The order of the low levels of He₂H³⁺ (isosceles triangle with apex angle 90°, R = 0.8 bohr)

Two electrons move in the continuum around fixed nuclei: He(1) and H are each a distance R from He(2), at an angle of 90°, where R = 0.8. In atomic units Ĥ = h₁ + h₂ + 1/r₁₂, with h = −∇²/2 − 2/r_He(1) − 2/r_He(2) − 1/r_H. Energies omit the nuclear repulsion, 2/0.8 + 4/0.8 + 2/1.131 ≈ 9.268. The point group is Cs, with He(1) at (0.51, 0, 0), He(2) at (−0.25, −0.25, 0) and H at (−0.51, 0.51, 0). Levels are numbered 1¹A′, 2¹A′, … in each sector. How much of their order can be proved?

Bounds are rounded outwards (lower ones down, upper ones up). Gaps come from the printed numbers.

The states of h below −0.98 are counted by the eigenvalues above 1 of its Birman–Schwinger kernel. Expanding that in 1518 Sturmians, with a bound on the rest, shows that eigenvalue number 15 is at most 0.923, so there are only 14: 10×a′ + 4×a″. Gaussian orbitals |i⟩ approximate those, and 8×a′ + 3×a″ more allow for correlation. Bounds on their residuals prove h ≥ Σ eᵢ|i⟩⟨i| − 0.98(1 − P), where P projects on all 25. These are the main ones used below, with their radius about the centre of charge, their mean inverse distance from each kind of centre (which shows where they sit) and their e:

orbital | √⟨r²⟩ | ⟨1/r_He(1)⟩ | ⟨1/r_He(2)⟩ | ⟨1/r_H⟩ | e
1a′ | 0.687 | 1.80 | 2.03 | 1.22 | −5.999
2a′ | 1.03 | 1.63 | 1.35 | 1.08 | −3.507
3a′ | 1.23 | 0.91 | 1.10 | 1.24 | −2.864
1a″ | 1.36 | 0.88 | 0.92 | 0.80 | −2.534
4a′ | 1.9 | 0.71 | 0.78 | 0.61 | −2.111
5a′ | 2.3 | 0.65 | 0.61 | 0.60 | −1.504

Without repulsion a configuration has its bare energy, the sum of its e. A state with an electron outside P is only known to lie above −5.999 − 0.98 = −6.979, a ceiling on every bound from these orbitals. Bazley's projection restores part of the repulsion: by Cauchy–Schwarz, 1/r₁₂ is at least the operator that is (Q r₁₂ Q)⁻¹ on a set Q of configurations and 0 elsewhere, so that replacement lowers every level. Here Q holds all 625 products, and the true Ĥ in the same space gives upper bounds (17 s). Each gap is relative to the level's distance below the one-electron ion at −5.998.

level | leading configuration (uncertified) | its bare energy | lower | upper | gap
1¹A′ | (1a′)² 98% | −5.999 − 5.999 = −11.998 | −10.675 | −10.595 | 1.7%
1³A′ | 1a′ 2a′ 99% | −5.999 − 3.507 = −9.506 | −8.655 | −8.637 | 0.68%
2¹A′ | 1a′ 2a′ 93% | −5.999 − 3.507 = −9.506 | −8.303 | −8.220 | 3.7%
2³A′ | 1a′ 3a′ 98% | −5.999 − 2.864 = −8.863 | −8.083 | −8.069 | 0.68%
3¹A′ | 1a′ 3a′ 92% | −5.999 − 2.864 = −8.863 | −7.907 | −7.858 | 2.6%
1³A″ | 1a′ 1a″ 97% | −5.999 − 2.534 = −8.533 | −7.795 | −7.780 | 0.84%
1¹A″ | 1a′ 1a″ 94% | −5.999 − 2.534 = −8.533 | −7.684 | −7.647 | 2.2%
3³A′ | 1a′ 4a′ 97% | −5.999 − 2.111 = −8.110 | −7.529 | −7.518 | 0.72%
4¹A′ | 1a′ 4a′ 92% | −5.999 − 2.111 = −8.110 | −7.453 | −7.420 | 2.3%
4³A′ | 1a′ 5a′ 79% | −5.999 − 1.504 = −7.503 | −7.025 | −6.988 | 3.7%

The same calculation puts every other level at −6.987 or above, so exactly 5·1 + 5·3 = 20 states lie lower, counting each level's spin and spatial degeneracy. The proved order is 1¹A′ < 1³A′ < 2¹A′ < 2³A′ < 3¹A′ < 1³A″ < 1¹A″ < 3³A′ < 4¹A′ < 4³A′.

Separate Temple–Lehmann bounds with correlated Gaussians narrow 1¹A′ to [−10.6009179, −10.6008772], 1³A′ to [−8.639800, −8.639392] and 1³A″ to [−7.783138, −7.782679].

Where one configuration makes up at least half of both a triplet and a singlet of the same symmetry, the best of these enclosures test Hund's rule. The means are those of the pure configuration in each spin:

configuration | levels | ⟨r₁₂⟩ | ⟨1/r₁₂⟩ | singlet − triplet | lower level
1a′ 2a′ | 1³A′, 2¹A′ | 1.30, 0.956 | 0.893, 1.42 | [0.336392, 0.419800] | triplet
1a′ 3a′ | 2³A′, 3¹A′ | 1.42, 1.21 | 0.824, 1.10 | [0.162, 0.225] | triplet
1a′ 1a″ | 1³A″, 1¹A″ | 1.49, 1.33 | 0.787, 0.984 | [0.098679, 0.136138] | triplet
1a′ 4a′ | 3³A′, 4¹A′ | 1.88, 1.84 | 0.619, 0.756 | [0.065, 0.109] | triplet